BeHe₃⁹⁺ as an irregular planar cluster: a two-sided bound from Temple's inequality, with the next level bounded by Sturmians

An electron moves around these fixed nuclei, with positions (x, y, z) in bohr:
  1: charge 4 at (−0.05, −0.06, 0)
  2: charge 2 at (0.16, 0.11, 0)
  3: charge 2 at (0.41, 0.11, 0)
  4: charge 2 at (−0.16, 0.21, 0)
E is the ground-state energy. In atomic units, without the constant repulsion between the nuclei, H = −∇²/2 + V, where V is the sum over the nuclei of −(charge)/(distance from the nucleus). Write Δ for ∇².
A variational calculation with many Gaussians gives E ≈ −25.632 (computed). It guides the search, but the proof does not rely on it. The task is to bound E from both sides, without a basis set. Proved bounds are rounded outwards at each step, and the window comes from the printed bounds.

Let E₁ be the next level among states that are even in z, as the lowest one is. On these states (H − E)(H − E₁) ≥ 0, as no level lies between. For a trial state with mean ⟨H⟩ < E₁ and variance σ² = ⟨H²⟩ − ⟨H⟩², that gives
  ⟨H⟩ − σ²/(E₁ − ⟨H⟩) ≤ E ≤ ⟨H⟩ (Temple's inequality).
E₁ may be replaced by a proved lower bound that is still above ⟨H⟩, but not by a variational estimate, which is too high. So first bound E₁ from below.

Let T = (k² − ∇²)/2. By the Birman–Schwinger principle, H has as many levels below −k²/2 as −kT⁻¹V has eigenvalues above k. For one nucleus of charge Z, that operator's eigenvalues are Z/n, and its eigenfunctions are the Sturmians of shell n, which are hydrogen-like orbitals that all have the exponent k. Keep the shells n ≤ N on each nucleus, and raise its other eigenvalues to Z/(N + 1). In the inner product ⟨f|T|g⟩, that gives
  −kT⁻¹V ≤ C + F,
where the number C is the sum of Z/(N + 1) over the nuclei, and F is the sum of Z(1/n − 1/(N + 1)) times the projection on each shell that is kept. F has finite rank, so its eigenvalues are those of a small matrix of the Sturmians' overlaps. These are polynomials times exponentials, such as (1 + kR) exp(−kR) for two 1s Sturmians a distance R apart. If C plus F's second largest eigenvalue on these states is at most k, then E₁ ≥ −k²/2. Here are the smallest such k, rounded up, as shells are added:
  N | size of the matrix | C | k | F's two largest eigenvalues | −k²/2, rounded down
  1 | 4 | 5.000 | 6.11 | 2.868, 1.101 | −18.7
  2 | 16 | 3.333 | 5.38 | 4.532, 2.041 | −14.5
  3 | 40 | 2.500 | 5.26 | 5.373, 2.753 | −13.9
At k = 5.26, the condition was verified in interval arithmetic, which proves E₁ ≥ −13.9.

Terms that are alike share a coefficient, and are written as sums:
  Σ is over all the nuclei
  Σ_A is over nucleus 1
  Σ_B is over nucleus 2
  Σ_C is over nucleus 3
  Σ_D is over nucleus 4
  Σ_K is over the pair (1, 2), 0.27 apart
  Σ_L is over the pair (2, 3), 0.25 apart
  Σ_M is over the pair (1, 4), 0.29 apart
  Σ_N is over the pair (2, 4), 0.34 apart
  Σ_T is over the triple (1, 2, 4)
Inside a sum, a, b and d are the electron's distances from the first, second and third nucleus. So |∇a| = 1 and Δa = 2/a, and c = ∇a·∇b is the cosine of the angle between the directions to the two nuclei. Also r² = x² + y² + z².

Now take ψ = P, with P a combination of Slater-like functions, so that Hψ = VP − ΔP/2. The variance is the mean square of Hψ/ψ − ⟨H⟩, the deviation of the local energy. The tables of regions show where that is large, but do not steer the search. Each round scans a fixed list of functions, with exponents and constants sized from the variational calculation, skipping any that are nearly combinations of those in use. Of the candidates that do not raise ⟨H⟩ too far, it keeps the one that gives the least σ². The others shown are sampled afterwards, favouring a low σ² or ⟨H⟩ but leaving out near-ties with the one kept. These rounds are only computed, and the last state is then treated rigorously.

Using the computed E, draw an exponent at random near 0.9√(−2E), and round it. Start with equal orbitals on all the nuclei, P = Σ(exp(−6.7a)).
Then ⟨H⟩ ≈ −23.7 and σ² ≈ 230. Temple's correction is about 230/9.8 ≈ 23.

Round 1. The variance comes from these regions:
  region | probability | share of σ² | mean deviation there
  within 0.1 of nucleus 1 | 4% | 2% | −2
  within 0.1 of nucleus 2 | 5% | 19% | 15
  within 0.1 of nucleus 3 | 3% | 35% | 35
  within 0.1 of nucleus 4 | 3% | 30% | 29
  in between | 83% | 14% | −3
  over 0.5 from every nucleus | 2% | under 0.5% | −2.5
Some of the candidates have these Laplacians:
  f = Σ_B(exp(−6.7a)/(1 + a)), Δf = Σ_B((−13.4/(a(1 + a)) + 44.89/(1 + a) − 2/(a(1 + a)²) + 13.4/(1 + a)² + 2/(1 + a)³) exp(−6.7a)).
  f = exp(−10√(0.2 + r²)), Δf = (100r²/(0.2 + r²) + 10r²/((0.2 + r²)√(0.2 + r²)) − 30/√(0.2 + r²)) exp(−10√(0.2 + r²)).
  f = y exp(−6.7√(0.05 + r²))/(0.05 + r²), Δf = (−33.5y/((0.05 + r²)√(0.05 + r²)) − 10y/(0.05 + r²)² + 44.89r²y/(0.05 + r²)² + 33.5r²y/((0.05 + r²)²√(0.05 + r²)) + 8r²y/(0.05 + r²)³) exp(−6.7√(0.05 + r²)).
  f = exp(−6.7√(0.05 + r²)), Δf = (44.89r²/(0.05 + r²) + 6.7r²/((0.05 + r²)√(0.05 + r²)) − 20.1/√(0.05 + r²)) exp(−6.7√(0.05 + r²)).
  f = Σ_M(b² exp(−6.7a)), Δf = Σ_M((6 − 13.4b²/a + 44.89b² − 26.8bc) exp(−6.7a)).
  f = Σ_A(a exp(−6.7a)), Δf = Σ_A((2/a − 26.8 + 44.89a) exp(−6.7a)).
With the coefficients that minimize σ² for each of the 90 candidates, the results include:
  function | its coefficient | ⟨H⟩ | σ²
  Σ_B(exp(−6.7a)/(1 + a)) | no gain (meaning under about 1%)
  exp(−10√(0.2 + r²)) | 150 | −25.36 | 47.3
  y exp(−6.7√(0.05 + r²))/(0.05 + r²) | 0.43 | −23.33 | 224
  exp(−6.7√(0.05 + r²)) | 8.8 | −25.45 | 40.4
  Σ_M(b² exp(−6.7a)) | 18 | −22.76 | 138
  Σ_A(a exp(−6.7a)) | 5.8 | −24.41 | 134
Keep exp(−6.7√(0.05 + r²)). Rounded, P = Σ(exp(−6.7a)) + 9 exp(−6.7√(0.05 + r²)).
Then ⟨H⟩ ≈ −25.5 and σ² ≈ 40. Temple's correction is about 40/12 ≈ 3.3.

Round 2. The variance comes from these regions:
  region | probability | share of σ² | mean deviation there
  within 0.1 of nucleus 1 | 5% | 64% | −13
  within 0.1 of nucleus 2 | 3% | 1% | −0.2
  within 0.1 of nucleus 3 | 1% | 20% | 17
  within 0.1 of nucleus 4 | 2% | 8% | 6
  in between | 86% | 7% | 0.4
  over 0.5 from every nucleus | 3% | under 0.5% | 0.4
Some of the candidates have these Laplacians:
  f = Σ_A(exp(−20a)), Δf = Σ_A((400 − 40/a) exp(−20a)).
  f = Σ_N(a exp(−6.7b)), Δf = Σ_N((2/a − 13.4a/b + 44.89a − 13.4c) exp(−6.7b)).
  f = Σ_A(exp(−10a)), Δf = Σ_A((100 − 20/a) exp(−10a)).
  f = Σ_A(exp(−6.7a)), Δf = Σ_A((44.89 − 13.4/a) exp(−6.7a)).
  f = Σ_M((a + b)² exp(−3.35a − 3.35b)), Δf = Σ_M((4(a + b)/a − 6.7(a + b)²/a + 4(a + b)/b − 6.7(a + b)²/b + 4(1 + c) − 26.8(1 + c)(a + b) + 22.445(1 + c)(a + b)²) exp(−3.35a − 3.35b)).
With the coefficients that minimize σ² for each of the 89 candidates, the results include:
  function | its coefficient | ⟨H⟩ | σ²
  Σ_A(exp(−20a)) | 0.94 | −25.53 | 13.2
  Σ_N(a exp(−6.7b)) | −1.0 | −25.44 | 37.9
  Σ_A(exp(−10a)) | 2.0 | −25.52 | 7.55
  Σ_A(exp(−6.7a)) | 2.8 | −25.44 | 8.82
  Σ_M((a + b)² exp(−3.35a − 3.35b)) | 1.8 | −25.33 | 39.1
Keep Σ_A(exp(−10a)). Rounded, P = Σ(exp(−6.7a)) + 15 exp(−6.7√(0.05 + r²)) + 2 Σ_A(exp(−10a)).
Then ⟨H⟩ ≈ −25.52 and σ² ≈ 7.6. Temple's correction is about 7.6/12 ≈ 0.63.

Round 3. The variance comes from these regions:
  region | probability | share of σ² | mean deviation there
  within 0.1 of nucleus 1 | 6% | 3% | −0.4
  within 0.1 of nucleus 2 | 3% | 16% | −6
  within 0.1 of nucleus 3 | 1% | 30% | 9
  within 0.1 of nucleus 4 | 2% | 4% | −2.0
  in between | 85% | 47% | 0.2
  over 0.5 from every nucleus | 3% | under 0.5% | 0.21
Some of the candidates have these Laplacians:
  f = Σ_L(exp(−6.7a)/(1 + b)), Δf = Σ_L((−13.4/(a(1 + b)) + 44.89/(1 + b) − 2/(b(1 + b)²) + 13.4c/(1 + b)² + 2/(1 + b)³) exp(−6.7a)).
  f = Σ_B(a² exp(−6.7a)), Δf = Σ_B((6 − 40.2a + 44.89a²) exp(−6.7a)).
  f = Σ_K(a exp(−6.7b)), Δf = Σ_K((2/a − 13.4a/b + 44.89a − 13.4c) exp(−6.7b)).
  f = Σ_M(exp(−6.7b)/(1 + a)), Δf = Σ_M((−13.4/(b(1 + a)) + 44.89/(1 + a) − 2/(a(1 + a)²) + 13.4c/(1 + a)² + 2/(1 + a)³) exp(−6.7b)).
With the coefficients that minimize σ² for each of the 88 candidates, the results include:
  function | its coefficient | ⟨H⟩ | σ²
  Σ_L(exp(−6.7a)/(1 + b)) | 0.93 | −25.54 | 5.15
  Σ_B(a² exp(−6.7a)) | no gain
  Σ_K(a exp(−6.7b)) | 3.0 | −25.57 | 4.21
  x² exp(−6.7√(0.05 + r²))/(0.05 + r²) | 2.7 | −25.53 | 6.31
  Σ_M(exp(−6.7b)/(1 + a)) | no gain
Keep Σ_K(a exp(−6.7b)). Rounded, P = Σ(exp(−6.7a)) + 18 exp(−6.7√(0.05 + r²)) + 2.7 Σ_A(exp(−10a)) + 3 Σ_K(a exp(−6.7b)).
Then ⟨H⟩ ≈ −25.57 and σ² ≈ 4.3. Temple's correction is about 4.3/12 ≈ 0.36.

Round 4. The variance comes from these regions:
  region | probability | share of σ² | mean deviation there
  within 0.1 of nucleus 1 | 6% | 8% | −0.4
  within 0.1 of nucleus 2 | 3% | 18% | −1.4
  within 0.1 of nucleus 3 | 1% | 17% | 3
  within 0.1 of nucleus 4 | 2% | 11% | −5
  in between | 85% | 46% | 0.1
  over 0.5 from every nucleus | 3% | under 0.5% | 0.7
Some of the candidates have these Laplacians:
  f = Σ_M(exp(−5.36a − 1.34b)), Δf = Σ_M((−10.72/a − 2.68/b + 1.7956(17 + 8c)) exp(−5.36a − 1.34b)).
  f = Σ_N(exp(−1.34a − 5.36b)), Δf = Σ_N((−2.68/a − 10.72/b + 1.7956(17 + 8c)) exp(−1.34a − 5.36b)).
  f = Σ_D(exp(−20a)), Δf = Σ_D((400 − 40/a) exp(−20a)).
  f = Σ_M((b² − a²) exp(−20b)), Δf = Σ_M((40a²/b − 120b − 400a² + 80ac + 400b²) exp(−20b)).
With the coefficients that minimize σ² for each of the 87 candidates, the results include:
  function | its coefficient | ⟨H⟩ | σ²
  Σ_M(exp(−5.36a − 1.34b)) | 2.3 | −25.57 | 3.79
  Σ_N(exp(−1.34a − 5.36b)) | 1.5 | −25.59 | 3.01
  Σ_T(exp(−2.3a − 2.3b − 2.3d)) | 4.9 | −25.60 | 2.66
  Σ_D(exp(−20a)) | 0.054 | −25.57 | 4.16
  Σ_M((b² − a²) exp(−20b)) | no gain
  Σ_N(a exp(−6.7b)) | 0.95 | −25.58 | 3.90
Keep Σ_T(exp(−2.3a − 2.3b − 2.3d)). Rounded, P = Σ(exp(−6.7a)) + 19 exp(−6.7√(0.05 + r²)) + 3.2 Σ_A(exp(−10a)) + 3 Σ_K(a exp(−6.7b)) + 5 Σ_T(exp(−2.3a − 2.3b − 2.3d)).
Then ⟨H⟩ ≈ −25.60 and σ² ≈ 2.7. Temple's correction is about 2.7/12 ≈ 0.23.

Round 5. The variance comes from these regions:
  region | probability | share of σ² | mean deviation there
  within 0.1 of nucleus 1 | 6% | 9% | −1.0
  within 0.1 of nucleus 2 | 3% | 14% | −0.5
  within 0.1 of nucleus 3 | 1% | 10% | −1
  within 0.1 of nucleus 4 | 2% | 2% | −1.6
  in between | 85% | 65% | 0.1
  over 0.5 from every nucleus | 3% | under 0.5% | 0.39
Some of the candidates have these Laplacians:
  f = Σ_M((a − b) exp(−6.7a)), Δf = Σ_M((2/a − 13.4(a − b)/a − 2/b + 13.4(c − 1) + 44.89(a − b)) exp(−6.7a)).
  f = Σ_C(a exp(−10a)), Δf = Σ_C((2/a − 40 + 100a) exp(−10a)).
  f = Σ_K((b² − a²) exp(−20b)), Δf = Σ_K((40a²/b − 120b − 400a² + 80ac + 400b²) exp(−20b)).
  f = Σ_L(ab exp(−5a − 5b)), Δf = Σ_L((2a/b + 2b/a − 10a(2 + c) − 10b(2 + c) + 2c + 50ab(1 + c)) exp(−5a − 5b)).
  f = Σ_L((a − b) exp(−6.7a)), Δf = Σ_L((2/a − 13.4(a − b)/a − 2/b + 13.4(c − 1) + 44.89(a − b)) exp(−6.7a)).
With the coefficients that minimize σ² for each of the 86 candidates, the results include:
  function | its coefficient | ⟨H⟩ | σ²
  z² exp(−6.7√(0.05 + r²))/(0.05 + r²) | −1.7 | −25.605 | 2.45
  Σ_M((a − b) exp(−6.7a)) | no gain
  Σ_C(a exp(−10a)) | 2.6 | −25.610 | 2.22
  Σ_K((b² − a²) exp(−20b)) | 5.3 | −25.618 | 1.57
  Σ_L(ab exp(−5a − 5b)) | 26 | −25.615 | 1.84
  Σ_L((a − b) exp(−6.7a)) | 2.1 | −25.619 | 1.78
Keep Σ_K((b² − a²) exp(−20b)). Rounded, P = Σ(exp(−6.7a)) + 17 exp(−6.7√(0.05 + r²)) + 3 Σ_A(exp(−10a)) + 5 Σ_K(a exp(−6.7b)) + 5 Σ_T(exp(−2.3a − 2.3b − 2.3d)) + 5 Σ_K((b² − a²) exp(−20b)).
Then ⟨H⟩ ≈ −25.62 and σ² ≈ 1.6. Temple's correction is about 1.6/12 ≈ 0.13.

Round 6. The variance comes from these regions:
  region | probability | share of σ² | mean deviation there
  within 0.1 of nucleus 1 | 6% | 22% | −1.6
  within 0.1 of nucleus 2 | 3% | 7% | 0.6
  within 0.1 of nucleus 3 | 1% | 13% | −1
  within 0.1 of nucleus 4 | 2% | 3% | −1.1
  in between | 85% | 54% | 0.1
  over 0.5 from every nucleus | 3% | 1% | 0.7
Some of the candidates have these Laplacians:
  f = exp(−6.7√(0.2 + r²)), Δf = (44.89r²/(0.2 + r²) + 6.7r²/((0.2 + r²)√(0.2 + r²)) − 20.1/√(0.2 + r²)) exp(−6.7√(0.2 + r²)).
  f = x² exp(−10√(0.05 + r²)), Δf = (2 + 100r²x²/(0.05 + r²) + 10r²x²/((0.05 + r²)√(0.05 + r²)) − 70x²/√(0.05 + r²)) exp(−10√(0.05 + r²)).
  f = Σ_N(ab exp(−3.35a − 3.35b)), Δf = Σ_N((2a/b + 2b/a − 6.7a(2 + c) − 6.7b(2 + c) + 2c + 22.445ab(1 + c)) exp(−3.35a − 3.35b)).
With the coefficients that minimize σ² for each of the 85 candidates, the results include:
  function | its coefficient | ⟨H⟩ | σ²
  Σ_A(exp(−6.7a)) | 2.7 | −25.616 | 1.28
  x² exp(−6.7√(0.05 + r²))/(0.05 + r²) | 2.3 | −25.624 | 1.25
  exp(−6.7√(0.2 + r²)) | no gain
  x² exp(−10√(0.05 + r²)) | 73 | −25.624 | 1.19
  Σ_N(ab exp(−3.35a − 3.35b)) | no gain
Keep x² exp(−10√(0.05 + r²)). Rounded, P = Σ(exp(−6.7a)) + 17 exp(−6.7√(0.05 + r²)) + 3.1 Σ_A(exp(−10a)) + 4.7 Σ_K(a exp(−6.7b)) + 5 Σ_T(exp(−2.3a − 2.3b − 2.3d)) + 4 Σ_K((b² − a²) exp(−20b)) + 70x² exp(−10√(0.05 + r²)).
Then ⟨H⟩ ≈ −25.62 and σ² ≈ 1.2. Temple's correction is about 1.2/12 ≈ 0.10.

Round 7. The variance comes from these regions:
  region | probability | share of σ² | mean deviation there
  within 0.1 of nucleus 1 | 6% | 37% | −1.7
  within 0.1 of nucleus 2 | 3% | 8% | 0.8
  within 0.1 of nucleus 3 | 1% | 14% | −0.6
  within 0.1 of nucleus 4 | 2% | 3% | −1.2
  in between | 85% | 37% | 0.1
  over 0.5 from every nucleus | 3% | 1% | 0.6
Some of the candidates have these Laplacians:
  f = Σ_L(b² exp(−6.7a)), Δf = Σ_L((6 − 13.4b²/a + 44.89b² − 26.8bc) exp(−6.7a)).
  f = Σ_M(exp(−5a − 5b)), Δf = Σ_M((−10/a − 10/b + 50 + 50c) exp(−5a − 5b)).
With the coefficients that minimize σ² for each of the 84 candidates, the results include:
  function | its coefficient | ⟨H⟩ | σ²
  Σ_L(b² exp(−6.7a)) | −2.3 | −25.626 | 1.12
  Σ_A(exp(−20a)) | −0.53 | −25.625 | 0.756
  y exp(−6.7√(0.05 + r²))/(0.05 + r²) | −0.63 | −25.624 | 0.905
  Σ_M(exp(−5a − 5b)) | 0.43 | −25.624 | 1.17
Keep Σ_A(exp(−20a)). Rounded, P = Σ(exp(−6.7a)) + 16 exp(−6.7√(0.05 + r²)) + 4.07 Σ_A(exp(−10a)) + 5 Σ_K(a exp(−6.7b)) + 6 Σ_T(exp(−2.3a − 2.3b − 2.3d)) + 5 Σ_K((b² − a²) exp(−20b)) + 90x² exp(−10√(0.05 + r²)) − 0.53 Σ_A(exp(−20a)).
Then ⟨H⟩ ≈ −25.624 and σ² ≈ 0.77. Temple's correction is about 0.77/12 ≈ 0.064.
One more round still finds a gain, but only seven rounds were planned, so stop here.

For the last state kept, integration with interval arithmetic on boxes, with separate bounds at the nuclei and far away, gives −25.6296 ≤ ⟨H⟩ ≤ −25.6191 and σ² ≤ 0.779. Temple's correction is at most 0.779/11.7 ≤ 0.0666, which proves −25.6962 ≤ E ≤ −25.6191, a window of 0.077.